The transverse-field Ising model on a 10-site fragment of the simple cubic lattice, at Γ = 3

With Pauli matrices on 10 sites, H = C − Γ Σ Xᵢ and C = Σ J ZᵢZⱼ over 15 bonds:
J = 1 on 1–2, 1–3, 1–7, 2–4, 2–8, 3–4, 3–9, 4–10, 5–6, 5–7, 6–8, 7–8, 7–9, 8–10, 9–10
Bound the lowest energy E₀.

Bounds are rounded outwards (lower ones down, upper ones up), and the values g(b) are rounded down before they are summed. Errors come from the printed bounds.

C is least, −15, in 2 configurations, such as {1,4,5,8,9} down. So −15 − 10×3 = −45 ≤ E₀ ≤ −30, the energy with every X = 1. Give each site half of its bonds' energy, of size at most ½Σ|J|. Xᵢ anticommutes with that, so E₀ ≥ −2×√(3² + 1²) − 6×√(3² + 1.5²) − 2×√(3² + 2²) ≥ −33.661.

No off-diagonal element is positive, so E₀ ≥ min Hψ/ψ over configurations, for any ψ > 0 (Barta). Take ψ = r^(C/2) with r = 0.8525. If flipping site i raises C by 2bᵢ, then Hψ/ψ = Σ g(bᵢ) with g(b) = −b/2 − 3×0.8525ᵇ, which is at least −3.585 at b = 4, −3.359 at 3, −3.181 at 2, −3.058 at 1, −3 at 0, −3.02 at −1, −3.128 at −2, −3.343 at −3, −3.68 at −4. The worst configuration at each value of C:
C | configurations | down spins of the worst | Hψ/ψ
−15 | 2 | {1,4,5,8,9} | 2g(4) + 6g(3) + 2g(2) ≥ −33.686
−11 | 6 | {1,4,8,9} | g(4) + 6g(3) + g(2) + g(0) + g(−2) ≥ −33.048
−9 | 12 | {1,5,8,9} | 2g(4) + 2g(3) + 2g(2) + 3g(1) + g(−3) ≥ −32.767
−7 | 32 | {1,4,5,9} | 4g(3) + 2g(2) + 2g(1) + g(0) + g(−4) ≥ −32.594
−5 | 94 | {2,3,7} | g(4) + 3g(3) + 2g(1) + 2g(0) + g(−2) + g(−3) ≥ −32.249
−3 | 156 | {1,4,9} | 4g(3) + 2g(1) + g(0) + 2g(−2) + g(−4) ≥ −32.488
−1 | 210 | {1,5,9} | 2g(3) + 2g(2) + g(1) + g(0) + 2g(−1) + g(−3) + g(−4) ≥ −32.201
1 | 210 | {3,7} | g(4) + g(3) + 2g(1) + g(0) + g(−1) + 2g(−2) + 2g(−3) ≥ −32.022
3 | 156 | {6,7} | g(4) + 2g(2) + g(0) + 2g(−1) + 4g(−3) ≥ −32.359
5 | 94 | {1,5} | g(3) + g(2) + 2g(0) + 2g(−1) + 3g(−3) + g(−4) ≥ −32.289
7 | 32 | {7} | g(4) + g(0) + 2g(−1) + 2g(−2) + 4g(−3) ≥ −32.253
9 | 12 | {3} | g(3) + 3g(−1) + 2g(−2) + 2g(−3) + 2g(−4) ≥ −32.721
11 | 6 | {5} | g(2) + g(0) + g(−2) + 6g(−3) + g(−4) ≥ −33.047
15 | 2 | {} | 2g(−2) + 6g(−3) + 2g(−4) ≥ −33.674
So Barta's bound is E₀ ≥ −33.686.

The eigenvector certifies −31.39209 ≤ E₀ ≤ −31.39208. It has mean X ≈ 0.94, and weight ≈ 0.034 on the 2 minima of C. Optimized Barta and Rayleigh bounds, with sizes counted after symmetry, and errors from that upper end relative to the 1.39208 that it gains below −30:
  log ψ ∝ C (1 parameter): −33.679 (164%) and −31.338 (3.9%)
  a weight per bond (7 parameters): −33.586 (158%) and −31.339 (3.8%)
  + ZᵢZⱼ at distance 2 (13 parameters): −31.901 (37%) and −31.3879 (0.30%)
  + all ZᵢZⱼ (18 parameters): −31.575 (13%) and −31.39148 (0.043%)
  + any function of each bᵢ (22 parameters): −31.469 (5.5%) and −31.39184 (0.017%)
Minimizing ⟨H⟩ subject only to ⟨O†O⟩ ≥ 0 needs no enumeration. It gives −31.465 (5.2%; 58 moments) with O spanned by 1 and single Paulis, −31.465 (5.2%; 116 moments) with bond ZZ too and −31.3955 (0.25%; 663 moments, 0.3 s) with all bond strings.

The two simple lower bounds at other fields, each retuned:
Γ | anticommutation ≥ | r | Barta ≥ | E₀ ≤
0.25 | −15.22 | 0.46 | −15.28 | −15.10
1 | −18.12 | 0.6772 | −18.21 | −16.77
10 | −101.17 | 0.9514 | −101.18 | −100.37